Lehmann's bounds on four ¹Σ⁺ levels of NeB¹³⁺ at R = 1 bohr

Two electrons move in the continuum around fixed nuclei: Ne and B are a distance R apart, where R = 1. In atomic units Ĥ = h₁ + h₂ + 1/r₁₂, with h = −∇²/2 − 10/r_Ne − 5/r_B. Energies omit the nuclear repulsion, 50/1 = 50. The point group is C∞v, of whose rotations about the z axis only multiples of 45° are used to sort the states. In the sector ¹Σ⁺ (totally symmetric), the levels are E₀ ≤ E₁ ≤ …, with each multiplet counted once. Enclose the lowest few together.

Energy bounds are rounded outwards (lower ones and ρ down, upper ones up), and certified gaps are rounded up. Heights above E₀ and their percentages come from the printed bounds.

The states of h below −7.4 are counted by the eigenvalues above 1 of its Birman–Schwinger kernel. Expanding that in 1300 Sturmians, with a bound on the rest, shows that eigenvalue number 19 is at most 0.957, so there are only 18: 8×σ + 4×π + δ. Gaussian orbitals |i⟩ approximate those, and π + 3×σ more allow for correlation. Bounds on their residuals prove h ≥ Σ eᵢ|i⟩⟨i| − 7.4(1 − P), where P projects on all 23. These are the main ones used below, with their radius about the centre of charge, their mean inverse distance from each kind of centre (which shows where they sit) and their e:

orbital | √⟨r²⟩ | ⟨1/r_Ne⟩ | ⟨1/r_B⟩ | e
1σ | 0.374 | 10.00 | 1.00 | −55.011
2σ | 0.663 | 1.24 | 4.47 | −23.065
3σ | 0.558 | 2.38 | 2.20 | −17.837
4σ | 0.79 | 2.58 | 0.78 | −16.328
5σ | 1.1 | 1.02 | 1.29 | −10.345
6σ | 0.94 | 1.40 | 1.59 | −8.879
7σ | 1.3 | 0.97 | 1.25 | −8.441

Without repulsion a configuration has its bare energy, the sum of its e. A state with an electron outside P is only known to lie above −55.011 − 7.4 = −62.411, a ceiling on every bound from these orbitals. Bazley's projection restores part of the repulsion: by Cauchy–Schwarz, 1/r₁₂ is at least the operator that is (Q r₁₂ Q)⁻¹ on a set Q of configurations and 0 elsewhere, so that replacement lowers every level.

Alone in Q, a configuration is lifted by 1/⟨r₁₂⟩, which is less than its true ⟨1/r₁₂⟩, while the others stay at their bare energies. The lowest few are:

sector | configuration | bare | ⟨r₁₂⟩ | bare + 1/⟨r₁₂⟩ | ⟨1/r₁₂⟩
¹Σ⁺ | (1σ)² | −55.011 − 55.011 = −110.022 | 0.2188 | −105.45 | 6.25
¹Σ⁺ | 1σ 2σ | −55.011 − 23.065 = −78.076 | 0.9295 | −77.00 | 1.24
¹Σ⁺ | 1σ 3σ | −55.011 − 17.837 = −72.848 | 0.6299 | −71.26 | 2.36
¹Σ⁺ | 1σ 4σ | −55.011 − 16.328 = −71.339 | 0.5561 | −69.54 | 2.51
¹Σ⁺ | 1σ 5σ | −55.011 − 10.345 = −65.356 | 1.215 | −64.53 | 1.01
¹Σ⁺ | 1σ 6σ | −55.011 − 8.879 = −63.890 | 0.9950 | −62.88 | 1.40
¹Σ⁺ | 1σ 7σ | −55.011 − 8.441 = −63.452 | 1.377 | −62.73 | 0.958

That projection supplies a ρ ≤ Eₙ. Take the lowest n Ritz functions ψ of K correlated Gaussians, with upper bounds λ and residuals r = (Ĥ − λ)ψ. If their matrix of (Ĥ − x)(Ĥ − ρ) has k negative eigenvalues, then at least k levels lie between x and ρ, so Eₙ₋ₖ > x. That is Lehmann's bound. Even with half its kinetic energy, h is certified to stay above −116. So with T the electrons' kinetic energy and any s > 0, Ĥ + c ≥ (T + s)/2 for c = 232 + s/2. Dividing the product by Ĥ + c gives a weighted bound, in which (ρ + c)μ takes the place of ‖r‖² when x is near λ, for a certified μ ≥ 2⟨r|(T + s)⁻¹|r⟩. For comparison, "one by one" estimates the gap from applying that to single functions from the top down, each taking as its ρ the better of the result for the level above and Bazley's bound on it.

¹Σ⁺ has 11·12/2 (σ⊗σ) + 5·6/2 (π⊗π) + 1·2/2 (δ⊗δ) = 82 configurations. With Q made from the lowest orbitals:

orbitals | size of Q | E₀ ≥ | E₁ ≥ | E₂ ≥ | E₃ ≥ | E₄ ≥
1 | 1 | −105.453 | −78.076 | −72.848 | −71.339 | −65.356
2 | 3 | −105.446 | −76.998 | −72.848 | −71.339 | −65.356
3 | 6 | −105.380 | −76.938 | −71.339 | −71.092 | −65.356
5 | 7 | −105.371 | −76.937 | −71.339 | −71.084 | −65.356
8 | 13 | −105.290 | −76.933 | −71.082 | −69.464 | −65.356
12 | 25 | −105.271 | −76.922 | −71.004 | −69.450 | −64.515
18 | 47 | −105.239 | −76.920 | −70.970 | −69.365 | −64.492
21 | 61 | −105.064 | −76.912 | −70.880 | −69.347 | −64.482
23 | 82 | −104.595 | −76.904 | −70.711 | −69.089 | −64.455

Take n = 4, ρ = −64.46, s = 50 and c = 257. In brackets is each Ritz value's gap to its weighted lower bound, with both rounded outwards:

K | λ₀ | λ₁ | λ₂ | λ₃ | seconds
8 | −102.036 (85.003) | −74.020 (104.404) | −67.713 (66.104) | −66.662 (52.610) | 0.4
16 | −103.492 (6.543) | −76.134 (31.219) | −69.791 (33.453) | −68.454 (26.134) | 0.8
32 | −103.872 (0.643) | −76.793 (2.575) | −70.439 (6.459) | −68.874 (4.809) | 1.8
64 | −103.916 (0.056) | −76.867 (0.381) | −70.551 (0.853) | −68.933 (0.673) | 4.2
128 | −103.9203 (0.0046) | −76.877 (0.019) | −70.561 (0.067) | −68.939 (0.077) | 12
256 | −103.92065 (0.00076) | −76.8777 (0.0052) | −70.562 (0.013) | −68.9405 (0.0081) | 37

At K = 256, the certified gaps compare with the estimates from the matrix's diagonal alone:

level | ‖r‖²/(ρ − λ) | unweighted gap | μ(ρ + c)/(ρ − λ) | weighted gap | one by one
E₀ | 92.3/39.46065 ≈ 2.3 | 2.5 | 0.000155·192.54/39.46065 ≈ 0.00076 | 0.00076 | 0.0010
E₁ | 83.6/12.4177 ≈ 6.7 | 9.7 | 0.000326·192.54/12.4177 ≈ 0.0051 | 0.0052 | 0.0097
E₂ | 91.9/6.102 ≈ 15 | 14 | 0.000366·192.54/6.102 ≈ 0.012 | 0.013 | 0.043
E₃ | 72.1/4.4805 ≈ 16 | 15 | 0.000185·192.54/4.4805 ≈ 0.0079 | 0.0081 | 0.0079

level | leading configurations (uncertified) | best enclosure | height above E₀
E₀ | (1σ)² over 99% | [−103.92141, −103.92065] | —
E₁ | 1σ 2σ 99% | [−76.8829, −76.8777] | [27.03775, 27.04371] (±0.011%)
E₂ | 1σ 3σ 97% | [−70.575, −70.562] | [33.34565, 33.35941] (±0.021%)
E₃ | 1σ 4σ 98% | [−68.9486, −68.9405] | [34.97205, 34.98091] (±0.013%)